Free energy of the Ising model with couplings of both signs in a field on the dual martini lattice with two types of bond

The infinite dual martini lattice has sites A and B in each cell (x,y). With a bare letter meaning cell 0, the bonds of type 1 are the translates of A–A(1,0), A–A(0,1) and A–A(1,−1); those of type 2 are the translates of A–B, A–B(−1,0) and A–B(0,−1). Each site has a spin + or −, and δᵢⱼ is 1 for equal spins and 0 otherwise, while uᵢ is 1 for + and 0 for −. The Boltzmann weight has a factor (3/4)^δᵢⱼ for each bond of type 1, (5/2)^δᵢⱼ for each bond of type 2 and (5/2)^uᵢ for each site. Up to a shift of the energy's zero, that is H = −ΣJσᵢσⱼ − hΣσᵢ with βJ₁ = −0.144, βJ₂ = 0.458 and βh = 0.458. Z sums these weights on a box of N sites with free boundaries. Bound p = lim (ln Z)/N, which is −βf per site.

Bounds are rounded outwards (lower ones down, upper ones up). Gaps and percentages come from the printed numbers, unless stated otherwise.

Give the states +, − independent probabilities (8/9, 1/9) on A; (19/20, 1/20) on B. By Gibbs–Bogoliubov, p is at least any state's entropy plus its mean log weight, here 0.2737 + (65/54) ln(3/4) + (51/40) ln(5/2) + 0.9194 ln(5/2), so p ≥ 1.9381.

Order the sites by y, then x, then letter, and write the weight as a product of one factor W per site, which depends on that site and on a few earlier ones, its shield. Summing over the last site turns its W into a number R(shield), and so on backwards, so each site multiplies Z by between min R and max R. Moving a positive factor from some sites in one W to their translates in another leaves p unchanged, and can make R more even. Each site is numbered 0, and its shield 1, 2, … is the first k of its list, but always includes those before the semicolon, with which it interacts.
A: B(−1,0), A(−1,0), A(1,−1), B(0,−1), A(0,−1); B(1,−1), A(2,−1), B(2,−1), B(−2,0), A(3,−1)
B: A; B(1,−1), A(2,−1), A(1,−1), B(2,−1), B(−1,0), A(3,−1), A(−1,0), B(3,−1), B(−2,0)

With nothing moved, only the sites that interact with site 0 matter.
A: W = (3/4)^(δ₀₂ + δ₀₃ + δ₀₅) · (5/2)^(u₀ + δ₀₁ + δ₀₄). The 32 sums run from R(+++−+) = 675/256 + 5/2 = 1315/256 to R(+−−+−) = 125/8 + 27/64 = 1027/64.
B: W = (5/2)^(u₀ + δ₀₁), so R(+) = 25/4 + 1 = 29/4, R(−) = 2×5/2 = 5.
Hence 1315/256 × 5 ≤ e^(2p) ≤ 1027/64 × 29/4, and 1.622 ≤ p ≤ 2.379.

At k = 1, move factors from 3,4 of A to 0,1 of A; 2 of A to 0 of A; 5 of A to 0 of A; 1 of A to 0 of B; 4 of A to 0 of B and 1 of B to 0 of A.
A: W = (3/4)^(δ₀₂ + δ₀₃ + δ₀₅) · (5/2)^(u₀ + δ₀₁ + δ₀₄) · (7/8)^(2u₀ − u₂ − u₅ + δ₀₁ − δ₃₄) · (7/9)^u₁ · (5/8)^u₄ · (9/5)^u₀. The 32 sums run from R(−+++−) = 3.955 + 1.339 = 5.294 to R(+−−+−) = 9.159 + 0.205 = 9.364.
B: W = (5/2)^(u₀ + δ₀₁) · (9/7)^u₀ · (8/5)^u₀ · (5/9)^u₁, so R(+) = 50/7 + 5/9 = 485/63, R(−) = 36/7 + 5/2 = 107/14.
Hence, rounding outwards, 5.294 × 107/14 ≤ e^(2p) ≤ 9.365 × 485/63, and 1.850 ≤ p ≤ 2.139.

Next, arbitrary moved factors are optimized for each side separately, the lower one by a local search. The upper bound is then the Markov entropy decomposition, which replaces the entropy per site by that of a site given its shield. Gaps are relative to Δ = p − 1.6227, the gain over uniformly random states, which is 0.338 at the midpoint of the best bounds.
k | shield states | p ≥ | p ≤ | gap/Δ | time
1 | 34 | 1.949 | 1.984 | 10% | 0.2 s
2 | 36 | 1.953 | 1.966 | 3.8% | 0.2 s
3 | 40 | 1.9557 | 1.9628 | 2.1% | 0.2 s
4 | 48 | 1.9600 | 1.9616 | 0.47% | 0.2 s
6 | 128 | 1.96097 | 1.96149 | 0.15% | 0.2 s
8 | 512 | 1.96105 | 1.96116 | 0.033% | 0.5 s
10 | 2,048 | 1.961068 | 1.961100 | 0.0095% | 5 s

Adding A(1,−1) for B at k = 4 divides the gap by 4.4, while adding A(2,−1) for B at k = 3 removes 45% of it. The Bethe approximation, 1.9694, lies 2.5% of Δ above the best upper bound. At k = 8, the upper bound is 2.379 with nothing moved, 2.0585 with one-site factors, 1.96258 with pairs, 1.96128 with triples, 1.96117 with four-site factors and 1.96116 with all. Leaving one site that doesn't interact with site 0 out of a k = 8 shield raises the unrounded upper bound by these shares of Δ: for A, B(1,−1) 0.060%, A(2,−1) 0.082%, B(2,−1) 0.0026%; for B, B(1,−1) 4.2%, A(2,−1) 0.44%, A(1,−1) 0.37%, B(2,−1) 0.015%, B(−1,0) 0.012%, A(3,−1) 0.015%, A(−1,0) 0.015%.

The local distribution that attains the k = 10 upper bound has, uncertified, ⟨δᵢⱼ⟩ = 0.733 on type 1, ⟨δᵢⱼ⟩ = 0.826 on type 2 and ⟨uᵢ⟩ = 0.875, against 0.802, 0.850 and 0.919 in the product state. With the weight (5/2)^(uᵢ) changed to w^(uᵢ), w = 125/51 gives p ≤ 1.943809 and w = 51/20 gives p ≤ 1.978462. As p is convex in ln w, with slope ⟨uᵢ⟩, chords to p ≥ 1.961068 prove 0.8715 ≤ ⟨uᵢ⟩ ≤ 0.8784, averaged over sites.